Which solvable potential comes closest to a three-quarter-power potential for bottom–charm mesons?

In the continuum in three dimensions, H = −0.4∇² + V(r), in GeV and GeV⁻¹, for a reduced mass of 1.25, with V(r) = −0.6/r^(3/4) + 0.3r^(3/4). With n radial nodes, bound the levels (n = 0, ℓ = 0), (n = 1, ℓ = 0), (n = 0, ℓ = 2) and (n = 2, ℓ = 0) by pointwise comparison with solvable potentials. Errors, in brackets, are relative to the kinetic energy.

Bounds are rounded outwards (lower ones down, upper ones up). Errors and the gap come from the printed numbers.

Let U be V plus the centrifugal term. If U − W ≥ c everywhere, min–max puts each level above c plus W's level, and U − W ≤ c puts it below. Each c is proved in interval arithmetic, for rounded parameters. Only some of the forms tried are listed. On each side the last is the best, leaving aside any that barely improves on a simpler one. Errors are measured from the middle of the node count's interval.

For n = 0, ℓ = 0, U = −0.6/r^(3/4) + 0.3r^(3/4), and a validated node count gives 0.2041 < E < 0.2042, with a kinetic energy near 0.352.
- The Coulomb form, W = 0.4[s(s − 1)/r² − b/r], has the level 0.4[−b²/(2n + 2s)²]. With s = 1 and b = 1.81: W = −0.724/r and U − W ≥ 0.4217, tightest at r ≈ 1.1. Adding 0.4[−(1.81/2)²] ≈ −0.3276 gives E ≥ 0.094 (31%).
- The Pöschl–Teller form, W = 0.4[α²s(s − 1)/sinh²(αr) − α²b(b + 1) sech²(αr)], has the level 0.4[−α²(b − s − 2n)²] if b > s + 2n. With α = 0.76, s = 0.8 and b = 1.73: W = −0.0369664/sinh²(0.76r) − 1.091178816 sech²(0.76r) and U − W ≥ 0.3406, tightest at r ≈ 0.38 and 1.8. Adding 0.4[−(0.76·0.93)²] ≈ −0.1998 gives E ≥ 0.140 (18%).
- From below, the search found no gain from moving s away from 1 in the Coulomb form.
- The oscillator form, W = 0.4[s(s − 1)/r² + b²r²], has the level 0.4[b(4n + 2s + 1)]. With s = 1 and b = 0.535: W = 0.11449r² and U − W ≤ −0.287, tightest at r ≈ 1.7. Adding 0.4[0.535·3] ≈ 0.6420 gives E ≤ 0.355 (43%).
- The trigonometric Rosen–Morse form, W = 0.4[s(s − 1)α²/sin²(αr) − bα cot(αr)], has the level 0.4[−b²/(2n + 2s)² + α²(n + s)²] inside a wall at π/α. With α = 0.67, s = 1.16 and b = 1.77: W = 0.033326336/sin²(0.67r) − 0.47436 cot(0.67r) and U − W ≤ 0.2241, tightest at r ≈ 0.53 and 2.0. Adding 0.4[0.7772² − (1.77/2.32)²] ≈ 0.0088 gives E ≤ 0.233 (8.2%).
- From above, the search found no gain from moving s away from 1 in the oscillator form.
The gap is 26%. This is how far the two best curves lie from U:
r | 0.34 | 0.74 | 1.4 | 2.3 | 3.3
probability inside r | 2% | 15% | 51% | 86% | 98%
Pöschl–Teller, below | 0.008 | 0.060 | 0.017 | 0.028 | 0.178
trigonometric Rosen–Morse, above | 0.045 | 0.007 | 0.008 | 0.004 | 0.140

For n = 1, ℓ = 0, U = −0.6/r^(3/4) + 0.3r^(3/4), and a validated node count gives 0.7640 < E < 0.7641, with a kinetic energy near 0.389.
- Coulomb, with s = 1 and b = 3.64: W = −1.456/r and U − W ≥ 0.8715, tightest at r ≈ 2.2. Adding 0.4[−(3.64/4)²] ≈ −0.3312 gives E ≥ 0.540 (58%).
- Pöschl–Teller, with α = 0.4, s = 0.74 and b = 4.29: W = −0.0123136/sinh²(0.4r) − 1.4524224 sech²(0.4r) and U − W ≥ 0.8499, tightest at r ≈ 0.41 and 3.6. Adding 0.4[−(0.4·1.55)²] ≈ −0.1538 gives E ≥ 0.696 (17%).
- Oscillator, with s = 1 and b = 0.271: W = 0.0293764r² and U − W ≤ 0.1738, tightest at r ≈ 3.6. Adding 0.4[0.271·7] ≈ 0.7588 gives E ≤ 0.933 (43%).
- Trigonometric Rosen–Morse, with α = 0.43, s = 1.31 and b = 2.57: W = 0.030035156/sin²(0.43r) − 0.44204 cot(0.43r) and U − W ≤ 0.5394, tightest at r ≈ 0.56 and 4.0. Adding 0.4[0.9933² − (2.57/4.62)²] ≈ 0.2709 gives E ≤ 0.811 (12%).

For n = 0, ℓ = 2, U = −0.6/r^(3/4) + 0.3r^(3/4) + 2.4/r², and a validated node count gives 0.88214 < E < 0.88215, with a kinetic energy near 0.378.
- Coulomb, with s = 3 and b = 5.73: W = 2.4/r² − 2.292/r and U − W ≥ 1.1831, tightest at r ≈ 3.2. Adding 0.4[−(5.73/6)²] ≈ −0.3648 gives E ≥ 0.818 (17%).
- Pöschl–Teller, with α = 0.2, s = 2.63 and b = 8.2: W = 0.0685904/sinh²(0.2r) − 1.20704 sech²(0.2r) and U − W ≥ 1.37368, tightest at r ≈ 2.1 and 4.3. Adding 0.4[−(0.2·5.57)²] ≈ −0.49640 gives E ≥ 0.8772 (1.3%).
- Oscillator, with s = 3 and b = 0.273: W = 2.4/r² + 0.0298116r² and U − W ≤ 0.1682, tightest at r ≈ 3.6. Adding 0.4[0.273·7] ≈ 0.7644 gives E ≤ 0.933 (13%).
- Trigonometric Rosen–Morse, with α = 0.27, s = 3.63 and b = 5.99: W = 0.278387604/sin²(0.27r) − 0.64692 cot(0.27r) and U − W ≤ 0.77484, tightest at r ≈ 2.2 and 4.4. Adding 0.4[0.9801² − (5.99/7.26)²] ≈ 0.11194 gives E ≤ 0.8868 (1.2%).

For n = 2, ℓ = 0, U = −0.6/r^(3/4) + 0.3r^(3/4), and a validated node count gives 1.1265 < E < 1.1266, with a kinetic energy near 0.448.
- Coulomb, with s = 1 and b = 5.72: W = −2.288/r and U − W ≥ 1.1819, tightest at r ≈ 3.2. Adding 0.4[−(5.72/6)²] ≈ −0.3635 gives E ≥ 0.818 (69%).
- Pöschl–Teller, with α = 0.27, s = 0.7 and b = 7.34: W = −0.0061236/sinh²(0.27r) − 1.785046896 sech²(0.27r) and U − W ≥ 1.2427, tightest at r ≈ 0.43 and 5.4. Adding 0.4[−(0.27·2.64)²] ≈ −0.2032 gives E ≥ 1.039 (20%).
- Oscillator, with s = 1 and b = 0.203: W = 0.0164836r² and U − W ≤ 0.4132, tightest at r ≈ 5.2. Adding 0.4[0.203·11] ≈ 0.8932 gives E ≤ 1.307 (40%).
- Trigonometric Rosen–Morse, with α = 0.31, s = 1.59 and b = 3.81: W = 0.036060564/sin²(0.31r) − 0.47244 cot(0.31r) and U − W ≤ 0.8139, tightest at r ≈ 0.75 and 5.9. Adding 0.4[1.1129² − (3.81/7.18)²] ≈ 0.3828 gives E ≤ 1.197 (16%).

By these comparisons, the step from (n = 1, ℓ = 0) up to (n = 0, ℓ = 2) is between 0.06 and 0.20, which proves their order.